Branching on symmetry in a 2-RDM bound: 8 electrons in 6 orbitals of tetrafluoroethylene with its C4–F6 bond stretched to 1.95 Å

Tetrafluoroethylene (C₂F₄, SMILES FC(F)=C(F)F, with its heavy atoms numbered from the left), with its C4–F6 bond stretched from 1.32 to 1.95 Å. It lies in the xy plane. Bond lengths in Å: C2–C4 1.33. We keep 8 electrons in 6 atom-centred combinations of RHF/6-31G orbitals, and freeze the other 40. They are 1 = sp(C4→F6), 2 = p(F6→C4), 3 = p(F6), 4 = pz(F6), 5 = pz(C2), 6 = pz(C4).

H = Σ h_pq E_pq + ½ Σ (pq|rs)(E_pq E_rs − δ_qr E_ps), where E_pq = a_p†a_q + b_p†b_q, and a and b annihilate up and down electrons. Our bounds are for this finite model, defined by these rounded integrals, with h_pq = h_qp, (pq|rs) = (qp|rs) = (rs|pq) and all others zero. All energies are in millihartree.
h11 = −3046, h22 = −4883, h33 = −4785, h44 = −4800, h55 = −2000, h66 = −2631, h12 = −113, h13 = −3, h23 = 7, h45 = −3, h46 = −2, h56 = −184
(11|11) = 698, (11|22) = 367, (11|33) = 324, (11|44) = 323, (11|55) = 304, (11|66) = 573, (22|22) = 913, (22|33) = 810, (22|44) = 814, (22|55) = 190, (22|66) = 282, (33|33) = 899, (33|44) = 815, (33|55) = 177, (33|66) = 255, (44|44) = 910, (44|55) = 176, (44|66) = 255, (55|55) = 641, (55|66) = 337, (66|66) = 627
(12|12) = 8, (13|13) = 2, (14|14) = 2, (15|15) = 2, (16|16) = 52, (23|23) = 50, (24|24) = 50, (26|26) = 1, (34|34) = 45, (46|46) = 1, (56|56) = 5
(11|12) = 5, (11|13) = −1, (11|23) = −1, (11|46) = −1, (11|56) = −3, (22|12) = −12, (22|23) = −2, (22|45) = 2, (22|46) = −5, (33|12) = −13, (33|23) = −2, (33|45) = 2, (33|46) = −6, (33|56) = 1, (44|12) = −14, (44|23) = −2, (44|45) = 2, (44|46) = −7, (44|56) = 1, (55|12) = −1, (55|13) = 4, (55|23) = 3, (55|46) = −2, (55|56) = −1, (66|12) = −6, (66|46) = −5, (66|56) = 2
(12|46) = 2, (14|16) = 3, (14|24) = −1, (14|26) = 1, (15|16) = −3, (16|24) = 5, (16|26) = 1, (24|26) = 1, (34|36) = −1

We want a narrow window on the energy E of the lowest singlet. Does symmetry help more than further positivity conditions? The variational 2-RDM (two-electron reduced density matrix) lower bound, or bootstrap, is a semidefinite program. Its unknowns are the one- and two-body moments (expectation values), and it minimizes ⟨H⟩ under conditions that the true state meets. The moments that it finds, the minimizer, need not be those of any state. They can be taken real, and averaged over spin rotations and the changes of orbitals' signs that leave H unchanged. We start with the sum rules ⟨N⟩ = 8, ⟨E_pq N⟩ = 8⟨E_pq⟩ and ⟨S²⟩ = 0, and with ⟨O†O⟩ ≥ 0 for every O that removes two electrons (the P condition), adds two (Q) or moves one (G). Our plan from the start is to branch on a symmetry. In the first step we compare that with some cheap conditions, and then we set a target for the gap. At each later step we try further conditions, going on to larger ones, up to a limit, if none gains much. We shortlist them by their results, and from that list keep the cheapest that meets the target, or else the cheapest that gains at least three quarters as much as the best.

For orbital 1, say, α1 = a1†a1, β1 = b1†b1, α1′ = 1 − α1, n1 = E11, m1 = 2 − n1, q1 = n1 − 1, S1 is its spin, and s1 projects on single occupation. A configuration lists the number of electrons in each orbital. The upper bound comes from a trial state, here the lowest singlet eigenvector, at −19027.411. Its main configurations, with their weights rounded down, are 112211 46.2%, 022211 18.7%, 112202 10.7%, 112220 9.9%, 022202 5.9%, 202211 3.0%. Numbers are computed in floating point unless they are called proved. Proved bounds are rounded outwards. Unproved energies and gains can be off by 1 in their last digit, as we round them so that they add up. Working uses the printed numbers, an expectation value given without working uses the unrounded moments, and a 0 may be a small number rounded.

Step 1. P, Q and G give −19030.368, which leaves a gap of 2.957. We show a few of the moments, rounded, in units of 10⁻⁴. We mostly pick ones that differ a lot from the trial state's, or that a test below depends on.
moment | meaning | trial state | minimizer
q2q6 | excess electrons in p(F6→C4) times excess electrons in pz(C4) | 347 | 399
S1·S5 | spin correlation of sp(C4→F6) and pz(C2) | −348 | −490
S1·S6 | spin correlation of sp(C4→F6) and pz(C4) | 317 | 471
S2·S5 | spin correlation of p(F6→C4) and pz(C2) | 316 | 468
S2·S6 | spin correlation of p(F6→C4) and pz(C4) | −349 | −487
E61² | a pair from sp(C4→F6) to pz(C4) | −68 | −161
E14E26 | electrons from pz(F6) to sp(C4→F6) and from pz(C4) to p(F6→C4) | 17 | −60
Against the trial state, the minimizer changes the terms of H that move no electrons by −5.66. Among the others, it saves most on moving a pair from sp(C4→F6) to pz(C4) (−0.48).

To find the numbered tests, we scan thousands of simple inequalities at the minimizer, and pick a few that it breaks, favouring short ones with a large estimated gain. For contrast, we sometimes add one that it meets.

Erdahl's T2 condition is ⟨O†O + OO†⟩ ≥ 0 for any sum O of products of a creator followed by two annihilators. The three-body terms cancel.
(1) This tests the amplitude for moving two electrons from p(F6→C4) and pz(C2) to sp(C4→F6) and pz(C4) with the T2 operators u = E61a2, v = E62a1 and w = E51a1, writing (u,v) for ⟨u†v + vu†⟩.
(u,u) = ⟨½ + ½ q1q2 − ½ q1q6 − ½ q2q6 − 2 S1·S6⟩ = 5000 + ½(−3224) − ½(−399) − ½(399) − 2(471) = 2446
(v,v) = ⟨½ + ½ q1q2 − ½ q1q6 − ½ q2q6 − 2 S2·S6⟩ = 5000 + ½(−3224) − ½(−399) − ½(399) − 2(−487) = 4362
(w,w) = ⟨½ − ½ s1 − ½ q1q5⟩ = 5000 − ½(6769) − ½(352) = 1439.5
(u,v) = ⟨−¼ − ¼ q1q2 + ¼ q1q6 + ¼ q2q6 − S1·S2 + S1·S6 + S2·S6⟩ = −2500 − ¼(−3224) + ¼(−399) + ¼(399) − (−5052) + 471 + (−487) = 3342
(u,w) = ⟨−½ E12E65 − ½ E62E15⟩ = −½(7365) − ½(−4048) = −1658.5
(v,w) = ⟨½ E62E15⟩ = ½(−4048) = −2024
For O = 8u − 5v + 2w, (O,O) = 64(2446) + 25(4362) + 4(1439.5) − 80(3342) + 32(−1658.5) − 20(−2024) = −8600, which is impossible. The trial state gives 3378.

T1 is like T2, but for products of three annihilators. T2′ extends T2 by letting each of its two squares add its own single annihilators, on any of the same orbitals, to O. Braces limit O to some orbitals. Three sets in braces give the orbitals for each of O's three factors. Doublet or quartet limits O to that spin.
A condition's cost is its number of Lagrange multipliers: one for an equation or inequality, and r(r + 1)/2 for each spin block with r rows, which makes 2034 for P, Q and G. Its least eigenvalue is that of its matrix at the current minimizer, in the moments' units, with a row for each distinct product of operators. Its gain is the rise in the bound when we add it and solve again.
To search for good orbitals for a type of condition, we estimate the gains of many choices, solve with up to three of the most promising, and list the best. Other candidates may just take the orbitals of a numbered test. In all we solve with 14 conditions, and list 6.
condition | cost | least eigenvalue | gain
(1) with any coefficients | 6 | −94 | 0.492
T2 on {5,6}†{1}{1,2} | 24 | −49 | 0.920
T2′ on {1,2} | 81 | −0.13 | 0.001
doublet T2 on {1,2}†{5,6}{4,5,6} | 136 | −61 | 1.557
T1 on {1,2,5,6} | 220 | −64 | 1.619
quartet T2 on {1,2,5,6} | 300 | −54 | 1.787

Now consider symmetry. Every term of H changes the number of electrons in {1,2,3} by an even amount, so an eigenstate can be taken to have a definite parity there, which is that of the number of singly occupied orbitals.
{1,2,3} is even in the trial state, which requires four inequalities. The minimizer does worst on −s1 + s2 + s3 ≥ 0, with ⟨−s1 + s2 + s3⟩ = −6769 + 6761 + 0 = −8, which shows that it mixes in the other parity.

We can ask that a few orbitals have a positive reduced density matrix, with only the electron numbers and spins that the other orbitals can complete. Its higher moments are new unknowns, shared with any other condition on those orbitals.
We can add the density matrix of such a set with both parities, or branch: solve once with only its even states and once with only its odd ones, and take the lower of the two bounds.
orbitals | both parities | even | odd | gain
{1,2,3} | −19030.292 | −19030.004 | −18866.520 | 0.364
As planned, we branch on {1,2,3}, which gains less than the best of the conditions above, even though we put a low cap on their cost. The density matrix with both parities already gives 0.076 of that gain. Adding all of T1 instead would gain 2.423 at a cost of 2695. The odd branch is already above the trial state, so only the even one needs more work, and its gap is 2.593. We set a target of 0.7. From now on, a density matrix keeps only the states that can occur in that branch.

Step 2.
moment | meaning | trial state | minimizer
S1·S2 | spin correlation of sp(C4→F6) and p(F6→C4) | −5011 | −5067
S1·S6 | spin correlation of sp(C4→F6) and pz(C4) | 317 | 429
S2·S5 | spin correlation of p(F6→C4) and pz(C2) | 316 | 428
S2·S6 | spin correlation of p(F6→C4) and pz(C4) | −349 | −429
E61² | a pair from sp(C4→F6) to pz(C4) | −68 | −175

The negative eigenvalues of the whole T1 matrix, over spin orbitals, add up to −696 in those units, with most weight on products of the orbitals 156 (15%), 126 (15%), 256 (14%) and 125 (14%). Those of T2 add up to −4294, led by 2†56 (5%), 1†12 (5%), 1†56 (4%) and 2†12 (4%).

(2) This tests the spins and occupations of sp(C4→F6), p(F6→C4) and pz(C4) with the T2 operators u = b2†a1a2 and v = b6†a1a6.
(u,u) = ⟨α1α2β2′ + α1′α2′β2⟩ = ⟨½ s2 + ⅔ S1·S2⟩ = ½(6757) + ⅔(−5067) = 0.5
(v,v) = ⟨α1α6β6′ + α1′α6′β6⟩ = ⟨½ s6 + ⅔ S1·S6⟩ = ½(6876) + ⅔(429) = 3724
(u,v) = ⟨−a2†b6†b2a6⟩ = ⟨⅔ S2·S6⟩ = ⅔(−429) = −286
For O = 16u + v, (O,O) = 256(0.5) + 3724 + 32(−286) = −5300, which is impossible. The trial state gives 1665.

(3) This tests the spins and occupations of sp(C4→F6), p(F6→C4) and pz(C4) with the T1 operators u = a1a2b6, v = a5a6b6 and w = b1a2a6.
(u,u) = ⟨α1α2β6 + α1′α2′β6′⟩ = ⟨¼ + ¼ q1q2 + ¼ q1q6 + ¼ q2q6 + ⅓ S1·S2 − ⅓ S1·S6 − ⅓ S2·S6⟩ = 2
(v,v) = ⟨α5α6β6 + α5′α6′β6′⟩ = ⟨½ − ½ s6 + ½ q5q6⟩ = 25
(w,w) = ⟨β1α2α6 + β1′α2′α6′⟩ = ⟨¼ + ¼ q1q2 + ¼ q1q6 + ¼ q2q6 − ⅓ S1·S2 − ⅓ S1·S6 + ⅓ S2·S6⟩ = 3094
(u,v) = ⟨a5†a6†a2a1⟩ = ⟨⅙ E51E62 − ⅙ E61E52⟩ = 0
(u,w) = ⟨−a1†b6†b1a6⟩ = ⟨⅔ S1·S6⟩ = 286
(v,w) = ⟨a5†b6†b1a2⟩ = ⟨⅙ E51E62 + ⅓ E61E52⟩ = 103
For O = 10u + 2v − w, (O,O) = 100(2) + 4(25) + 3094 + 40(0) − 20(286) − 4(103) = −2738, which is impossible. The trial state gives 1295. Mixing in 2738/4033 ≈ 68% of the trial state would repair it, so alone it can close at most that much of the gap.

A triangle inequality says that the probabilities of an occupation pattern on three spin orbitals and of its opposite have a nonnegative sum. A density matrix has a row for each allowed state. Higher moments are chosen to make the least eigenvalue as large as possible, even where kept conditions share them.
We solve with 16 conditions, and list 10.
condition | cost | least eigenvalue | gain
(3) alone | 1 | – | 0.640
T1 on {1,5,6} | 37 | −33 | 0.674
quartet T2 on {1,2,5} | 45 | −27 | 0.916
density matrix of {1,2,6} | 80 | −8.1 | 1.646
(2) for every choice of orbitals | 120 | – | 0.583
doublet T1 on {1,6}{1,2,6}{2,5,6} | 136 | −65 | 1.471
T1 on {1,6}{1,2,6}{2,5,6} | 146 | −65 | 1.471
quartet T2 on {1,2,5,6} | 300 | −66 | 1.761
T2 on {1,2}†{5,6}{1,2,6} | 308 | −92 | 1.420
all triangle inequalities | 440 | −1.6 | 0.018
We keep the density matrix of {1,2,6}, and the gap falls to 0.947.

Step 3. The unit is now 10⁻⁵.
moment | meaning | trial state | minimizer
q1q5 | excess electrons in sp(C4→F6) times excess electrons in pz(C2) | 3007 | 3643
q1q6 | excess electrons in sp(C4→F6) times excess electrons in pz(C4) | −3505 | −4242
E61² | a pair from sp(C4→F6) to pz(C4) | −682 | −1556
E65m5 | an electron from pz(C2) to pz(C4), times holes in pz(C2) | 48262 | 48230
E65n6 | an electron from pz(C2) to pz(C4), times electrons in pz(C4) | 48582 | 48669

The negative eigenvalues of T1 add up to −4567, led by 256 (11%), 156 (11%), 126 (8%) and 125 (8%). Those of T2 add up to −23484, led by 2†56 (5%), 1†56 (5%), 5†12 (5%) and 6†12 (4%).

(4) This tests the amplitude for moving an electron from pz(C2) to pz(C4) with the T1 operators u = a5b5a6 and v = a5a6b6.
(u,u) = ⟨α5β5α6 + α5′β5′α6′⟩ = ⟨½ − ½ s5 + ½ q5q6⟩ = 50000 − ½(68611) + ½(−31166) = 111.5
(v,v) = ⟨α5α6β6 + α5′α6′β6′⟩ = ⟨½ − ½ s6 + ½ q5q6⟩ = 50000 − ½(68234) + ½(−31166) = 300
(u,v) = ⟨b6†b5 − b6†b5α5 − b6†b5α6⟩ = ⟨−½ E65n6 + ½ E65m5⟩ = −½(48669) + ½(48230) = −219.5
For O = 3u + 2v, (O,O) = 9(111.5) + 4(300) + 12(−219.5) = −430.5, which is impossible. The trial state gives 215.

(5) X = q5 + q6, the electrons in pz(C2) and pz(C4) less 2, takes integer values, so X² ≥ X.
⟨X⟩ = ⟨q5 + q6⟩ = −3316 + 4101 = 785
⟨X²⟩ = ⟨2 − s5 − s6 + 2 q5q6⟩ = 200000 − 68611 − 68234 + 2(−31166) = 823
⟨½X(X − 1)⟩ = ½(823) − ½(785) = 19, so it holds. The trial state gives 45.

We solve with 14 conditions, and list 7.
condition | cost | least eigenvalue | gain
(4) with any coefficients | 3 | −33 | 0.038
density matrix of {5,6} | 15 | −8.4 | 0.038
T1 on {1,5}{1,2,6}{2,5,6} | 181 | −446 | 0.218
doublet T1 on {1,2,5,6} | 210 | −491 | 0.323
T1 on {1,2,5,6} | 220 | −491 | 0.323
quartet T2 on {1,2,5,6} | 300 | −514 | 0.204
density matrix of {1,2,5,6} | 364 | −50 | 0.871
We keep doublet T1 on {1,2,5,6}, and the gap falls to 0.624.

That meets the target. Without branching, the same additions and the density matrix of {1,2,3} with both parities would leave 0.633. For comparison, the even branch would leave 0.501 with all of T1 at a cost of 2695, or 0.032 with all of T2′ at a cost of 30201.

For the conditions that we kept, the Lagrange multipliers write H as a constant plus terms with nonnegative expectation values (a sum-of-squares certificate, too long to print). Rounding them and the trial state, checking in exact arithmetic and rounding the result outwards proves that the odd branch is at least −18866.520, and that −19028.035 ≤ E ≤ −19027.410.
Evaluating the certificate in the trial state shows where the remaining gap is, rounded so as to add up: 0.022 in P, 0.119 in Q, 0.374 in G, 0.047 in the density matrix of {1,2,6} and 0.062 in doublet T1 on {1,2,5,6}. The other condition has under 0.001.